Boundary terms in a cluster bound for the site-dependent Hubbard model on the chain of linked pentagons at n = 3/10

Spin-½ electrons move on an infinite one-dimensional lattice with sites A, B, C, D and E in each cell. Each cell's bonds, with the far end's cell offset in brackets, are of four types:
  α (in pentagons): A–B, C–D, with t = 1
  β (in pentagons): A–E, D–E, with t = 1
  γ (in pentagons): B–C, with t = 1
  δ (links): D–A(1), with t = 0.5
Coordination numbers are 3 for A and D, and 2 for B, C and E.

  H = −Σ_bonds t T_ij + Σ_sites U d_i,

with T_ij = Σ_σ (c†_iσ c_jσ + h.c.), n_i = n_i↑ + n_i↓ and d_i = n_i↑ n_i↓. Here U = 6 on A and D; U = 0 on B, C and E. There are n = 3/10 electrons per site, or 3/2 per cell, and e is the ground-state energy per site.

Take the cluster B0 C0 D0 E0 A1, with sites numbered 1 to 5 in that order. Sites are named by position, so B1 is site B of cell 1. Which equalities between the means of equivalent operators raise its lower bound on e most, starting from equal weights?

Bounds are rounded outwards (lower ones down, upper ones up). Gaps and percentages come from the printed numbers.

Averaging a ground state over the lattice's symmetries keeps its energy and gives equivalent terms equal means. The equivalent sites are A ~ D and B ~ C. So if a cluster operator h has the same total coefficient, for each type of term, as one cell of H − μ Σ n_i, then 5e − 1.5μ = ⟨h⟩, which is at least the lowest level λ of h over all sectors of particle number and Sᶻ. Each bound has its own best μ, and a cluster's means refer to a mixture of the lowest states of h with the right density. The cluster has the bonds α 23, β 34, γ 12, δ 35. Equal weights give
  h = −2(T_23 + T_34) − T_12 − 0.5 T_35 + 6(d_3 + d_5) − μ[(n_1 + n_2 + n_3 + n_4 + n_5)],
and e ≥ −0.8167 at μ ≈ −2.25. The largest sector has 100 states. Some of the means that should agree are (uncertified)
  d_3 0.030, d_5 0.00002;
  n_3 0.556, n_5 0.021;
  n_1 0.086, n_2 0.497.

Upper bounds come from trial states. Uncorrelated sites, filled at random so as to minimize just the on-site terms, have energy 0. A Hartree–Fock state with no appreciable local spins and about equal densities on equivalent sites gives e ≤ −0.5816. Matrix-product states of bond dimension 16, 40 and 100 give e ≤ −0.6035, −0.6043 and −0.6044. A gap is the distance from a lower bound to −0.6044, relative to the energy 0.6044 gained over the uncorrelated sites.

If operators F and G are equivalent in the lattice, a multiple of F − G may be added to h, and the best one forces ⟨F⟩ = ⟨G⟩. We write X_ij = Σ_σ (c†_iσ c_jσ + h.c.) n_i,−σ and Y_ij = Σ_σ (c†_iσ c_jσ + h.c.)(n_i,−σ − n_j,−σ)². For the five types of operator whose means disagree most, among simple ones on up to three orbitals, imposing just the most violated relation gives
  n_3 − n_5, with mean 0.535: e ≥ −0.6825;
  T_24 − T_14, with mean 0.483: e ≥ −0.7579;
  n_2 − n_1, with mean 0.411: e ≥ −0.7607;
  Y_24 − Y_14, with mean 0.249: e ≥ −0.7870;
  X_24 − X_14, with mean 0.178: e ≥ −0.7848.
Each step below makes such trials and keeps the best, reoptimizing all coefficients. An arrow is a translation, and ~ another symmetry.
step | F | G | their sites | ⟨F⟩, ⟨G⟩ before | both after | lower bound | its rise as a share of the starting gap
1 | n_3 | n_5 | D0 ~ A1 | 0.556, 0.021 | 0.340 | −0.6825 | 63%
2 | T_24 | T_14 | C0 E0 ~ B0 E0 | 0.705, 0.324 | 0.576 | −0.6414 | 19%
3 | X_35 | X_53 | D0 A1 ~ A1 D0 | 0.062, 0.016 | 0.048 | −0.6373 | 1.9%
4 | Y_14 | Y_24 | B0 E0 ~ C0 E0 | 0.144, 0.134 | 0.136 | −0.6372 | 0.05%

Steps 2, 3 and 4 bring in operators that h did not contain. Rounded to three decimals, the final certificate, at μ = −1.921, adds to h
  1.626(n_3 − n_5) + 1.041(T_24 − T_14) + 0.876(X_35 − X_53) + 0.057(Y_14 − Y_24).
With 0, 1, 2, … electrons the lowest levels are about 0.00, −0.304, −0.305, 0.09, 1.01, 1.92, 4.16, 7.02, 12.46, 20.54, 31.21. The proved minimum gives e ≥ [−0.3046 − 1.921 × 1.5]/5 ≥ −0.6373. A separate certificate, not shown, has less rounded coefficients, and its own minimum over all particle numbers gives −0.6372.

Optimizing the weights of H's terms imposes 3 relations and gives −0.6383. Whole families, with S_i the spin at i, P_ij = c†_i↑ c†_i↓ c_j↓ c_j↑ + h.c., S_ij = ½ c†_i σ c_j + h.c. (σ being the Pauli matrices) and R_kij = c†_k↑ c†_k↓ (c_i↓ c_j↑ + c_j↓ c_i↑) + h.c., add to that:
family | more relations | lower bound | share of that gap closed
+ T_ij | 1 | −0.6372 | 3.2%
+ X_ij | 4 | −0.6379 | 1.2%
+ n_i n_j | 1 | −0.6380 | 0.9%
+ S_i·S_j | 1 | −0.6380 | 0.9%
+ n_k T_ij | 1 | −0.6380 | 0.9%
+ S_k·S_ij | 1 | −0.6380 | 0.9%
+ Y_ij | 1 | −0.6380 | 0.9%
+ R_kij | 1 | −0.6382 | 0.3%
+ the families on up to two orbitals together | 15 | −0.6371 | 3.5%
+ the families on up to three orbitals together | 21 | −0.6371 | 3.5%
The single families' largest mismatches at the optimized weights are T_24 0.573 against T_14 0.561; X_14 0.077 against X_24 0.066; n_1 n_4 0.041 against n_2 n_4 0.031; S_2·S_4 −0.023 against S_1·S_4 −0.031; n_1 T_24 0.082 against n_2 T_14 0.071; S_2·S_14 −0.053 against S_1·S_24 −0.062; Y_14 0.143 against Y_24 0.123; R_214 0.075 against R_124 0.067.
The families d_i, P_ij, n_i d_j, d_i d_j, d_k T_ij, n_k S_i·S_j and d_k S_i·S_j, with ten relations in all, gain next to nothing alone and have no row. The last row took <0.1 s from a warm start, and the four chosen relations reach 99.9% of its gain over their starting point.

The gap 0.0327 of the best bound splits among the terms of H by the difference of their uncertified means:
term | coefficient per site | mean in the bound | in the best trial state | part of the gap
d_i on A and D | 2.4 | 0.00482 | 0.00415 | −0.0016
T_ij on α bonds | −0.4 | 0.59306 | 0.58682 | 0.0025
T_ij on β bonds | −0.4 | 0.59770 | 0.55350 | 0.0177
T_ij on γ bonds | −0.2 | 0.56859 | 0.62132 | −0.0105
T_ij on δ bonds | −0.1 | 0.58565 | 0.34009 | 0.0246

Result: −0.6371 ≤ e ≤ −0.6044, a gap of 5.4%. The lower bound comes from adding the families on up to two orbitals together, by a separate certificate that is not shown. The best mean-field energy found, −0.5816, is too high by 0.0228 to 0.0555.